Choosing moments to bound the energy of a 12-site piece of the triangular lattice in the attractive Hubbard model

The sites, with one orbital each, lie on a triangular grid:

     1   2   3
   4   5   6   7   8
 9  10          11
      12

The 19 nearest-neighbour bonds are 1–2–3, 4–5–6–7–8, 9–10, 1–4, 1–5, 2–5, 2–6, 3–6, 3–7, 4–9, 4–10, 5–10, 7–11, 8–11 and 10–12. The Hamiltonian is H = −t Σ hᵢⱼ + U Σ nᵢ↑nᵢ↓, where hᵢⱼ = Σσ (c†ᵢσ cⱼσ + h.c.) hops along a bond. Here t = 1 and U = −2, so energies are in units of t.

E₀ is the lowest energy of this finite lattice model with 12 electrons. Which of eight families of constraints raise a lower bound on it most cheaply?

Bounds are rounded outwards (lower ones down, upper ones up). Unless stated otherwise, gaps and percentages come from the printed numbers.

The one-electron levels are −3.6647, −2.6144, −1.7169, −0.7878, −0.2345, 0.3963, 0.7285, 1, 1.1825, 1.5873, 2.0241 and 2.0997, so 12 free electrons close a shell below a gap of 0.3322, at a total of −17.24. With the interaction, the best determinant found gives E₀ ≤ −23.802, and a Lanczos vector of spin 0 over 853,776 determinants gives E₀ ≤ −24.381. Their difference, 0.579, serves as the correlation energy.

A ground state makes the matrix ⟨A†B⟩ positive semidefinite for A, B in any list of operators, and has ⟨A†(Σnᵢ − 12)⟩ = 0, so the least ⟨H⟩ under these conditions is a lower bound. The first list has 1, cᵢσ, nᵢ, nᵢ↑nᵢ↓, cᵢ↑cᵢ↓, the spins Sᵢ and their adjoints. Averaging over spin rotations and the symmetry (8↔11) leaves 413 unknown moments, and the bound is −29.245, which up to rounding is the free value plus U for six pairs. No state has the optimal moments found. They make site 10 empty, single and double with probabilities p₀ = 0.535, p₁ = 0.000 and p₂ = 0.465, for which Cauchy–Schwarz limits √(⟨h₄,₁₀⟩² + ⟨h₅,₁₀⟩² + ⟨h₉,₁₀⟩² + ⟨h₁₀,₁₂⟩²) to √(8p₁)(√p₀ + √p₂) = 0.00, yet they have √(0.717² + 0.761² + 0.799² + 1.348²) = 1.88.

At site 1 the equations of motion are
  [c₁↑, H] = −c₂↑ − c₄↑ − c₅↑ − 2n₁↓c₁↑,
  [n₁↓c₁↑, H] = −2n₁↓c₁↑ − (n₁↓c₂↑ − S⁻₁c₂↓ + c†₂↓c₁↑c₁↓) − (n₁↓c₄↑ − S⁻₁c₄↓ + c†₄↓c₁↑c₁↓) − (n₁↓c₅↑ − S⁻₁c₅↓ + c†₅↓c₁↑c₁↓).
They suggest some of these eight candidates, each taken together with adjoints, spin-rotated images and i ↔ j:
- Hubbard operators: nᵢ↓cᵢ↑ on the 12 sites
- bond hops: c†ᵢσ cⱼσ′ on the 19 bonds
- spin-dressed electrons: Sᶻᵢcⱼ↑ + S⁻ᵢcⱼ↓ on the 19 bonds
- pair-dressed holes: c†ⱼ↓cᵢ↑cᵢ↓ on the 19 bonds
- assisted hops: Σσ (nᵢ,−σ − ½)c†ᵢσ cⱼσ on the 19 bonds
- distant pair dressings: c†ₖ↓cᵢ↑cᵢ↓ on the 19 pairs i, k two bonds apart
- three-site density matrices: ρ ⪰ 0 on the 33 connected triples
- stationarity conditions: ⟨[H, A†B]⟩ = 0, true of any eigenstate, for A and B of the form cᵢ↑ or nᵢ↓cᵢ↑

Each round tries every candidate left. The table gives the share of the remaining gap that it closes, and in brackets the moments that it adds. Of those that close at least 2% and a third of the round's largest share, the best per added moment is kept. A row ends when its family is kept, and too large means over 3500 moments. We stop after three rounds. Figures for sets whose bounds aren't printed use unrounded values.

candidate | round 1 | round 2 | round 3
Hubbard operators | 86% (167)
bond hops | 76% (1007) | 12% (972) | 6% (857)
spin-dressed electrons | 51% (909) | 39% (1129)
pair-dressed holes | 0% (846) | 21% (1129) | too large
assisted hops | 49% (1918) | 5% (1848) | too large
distant pair dressings | 0% (822) | 9% (1098) | too large
three-site density matrices | 63% (2186) | 24% (2082) | 23% (1715)
stationarity conditions | 0% (221) | 0.5% (163) | 1% (163)

round | added | moments | largest block | seconds for the kept set | E₀ ≥ | gap/correlation energy
1 | Hubbard operators | 580 | 22 | 0.2 | −25.080 | 121%
2 | spin-dressed electrons | 1709 | 57 | 2.7 | −24.809 | 74%
3 | three-site density matrices | 3424 | 57 | 23 | −24.712 | 57%

The pair-dressed holes work together with the Hubbard operators: they raise the bound by under 0.001 in round 1, but by 0.147 in round 2. Once the Hubbard operators are in, the gain from bond hops falls from 3.710 to 0.081. Leaving one family out of the final set multiplies its gap by 4.3 (Hubbard operators), 1.60 (spin-dressed electrons) and 1.29 (three-site density matrices).

Here are some uncertified moments of the optima found, beside the symmetry-averaged trial state's. Spin correlations are left out where the energy needn't fix them yet.

moment | round 1 | round 2 | round 3 | trial state
⟨n₁⟩ | 1.155 | 1.210 | 1.234 | 1.382
⟨n₂⟩ | 0.829 | 0.866 | 0.863 | 0.670
⟨n₃⟩ | 1.020 | 1.014 | 1.056 | 1.132
⟨n₄⟩ | 0.792 | 0.781 | 0.770 | 0.682
⟨n₅⟩ | 0.959 | 0.998 | 1.035 | 1.181
⟨n₁↑n₁↓⟩ | 0.454 | 0.477 | 0.483 | 0.537
⟨n₂↑n₂↓⟩ | 0.285 | 0.302 | 0.301 | 0.163
⟨n₃↑n₃↓⟩ | 0.379 | 0.366 | 0.383 | 0.391
⟨n₄↑n₄↓⟩ | 0.246 | 0.231 | 0.220 | 0.161
⟨n₅↑n₅↓⟩ | 0.342 | 0.345 | 0.354 | 0.406
⟨h₁₂⟩ | 0.946 | 0.945 | 0.973 | 1.094
⟨h₁₄⟩ | 0.820 | 0.835 | 0.841 | 0.794
⟨h₁₅⟩ | 0.678 | 0.577 | 0.534 | 0.338
⟨h₂₃⟩ | 0.824 | 0.828 | 0.842 | 0.947
⟨h₂₅⟩ | 0.628 | 0.583 | 0.550 | 0.488
⟨S₁·S₂⟩ | – | −0.057 | −0.065 | −0.087
⟨S₁·S₄⟩ | – | −0.047 | −0.052 | −0.051
⟨S₁·S₅⟩ | – | −0.038 | −0.034 | −0.019
⟨S₂·S₃⟩ | – | −0.045 | −0.049 | −0.068

The mean occupations per one-electron orbital, each rounded on its own, are:

level | round 1 | round 2 | round 3 | trial state
−3.6647 | 1.992 | 1.988 | 1.987 | 1.980
−2.6144 | 1.986 | 1.974 | 1.973 | 1.968
−1.7169 | 1.973 | 1.950 | 1.950 | 1.948
−0.7878 | 1.933 | 1.903 | 1.921 | 1.941
−0.2345 | 1.869 | 1.848 | 1.871 | 1.914
0.3963 | 1.184 | 1.336 | 1.475 | 1.795
0.7285 | 0.451 | 0.527 | 0.456 | 0.141
1.0000 | 0.265 | 0.187 | 0.088 | 0.046
1.1825 | 0.191 | 0.160 | 0.145 | 0.130
1.5873 | 0.081 | 0.060 | 0.059 | 0.046
2.0241 | 0.040 | 0.034 | 0.034 | 0.040
2.0997 | 0.035 | 0.033 | 0.040 | 0.051

With the multipliers checked in interval arithmetic, the families kept give −24.712 ≤ E₀ ≤ −24.381. For other values of U, here is the bracket with the first list and Hubbard operators, and the share of it that one more family closes. Families that would need 1800 moments or more in the original model are left out.

U | −8 | 1 | 2 | 4 | 8 | 16
E₀ ≤ | −53.428 | −14.309 | −11.820 | −8.081 | −4.579 | −2.417
E₀ ≥ | −55.227 | −14.659 | −12.832 | −10.275 | −7.188 | −4.311
bond hops | 6% | 15% | 20% | 18% | 19% | 18%
spin-dressed electrons | 19% | 68% | 66% | 62% | 69% | 78%
pair-dressed holes | 23% | 14% | 12% | 9% | 7% | 5%
distant pair dressings | 5% | 7% | 3% | 1% | 1% | 0.1%
stationarity conditions | 0.4% | 0.4% | 0.1% | 0% | 0% | 0%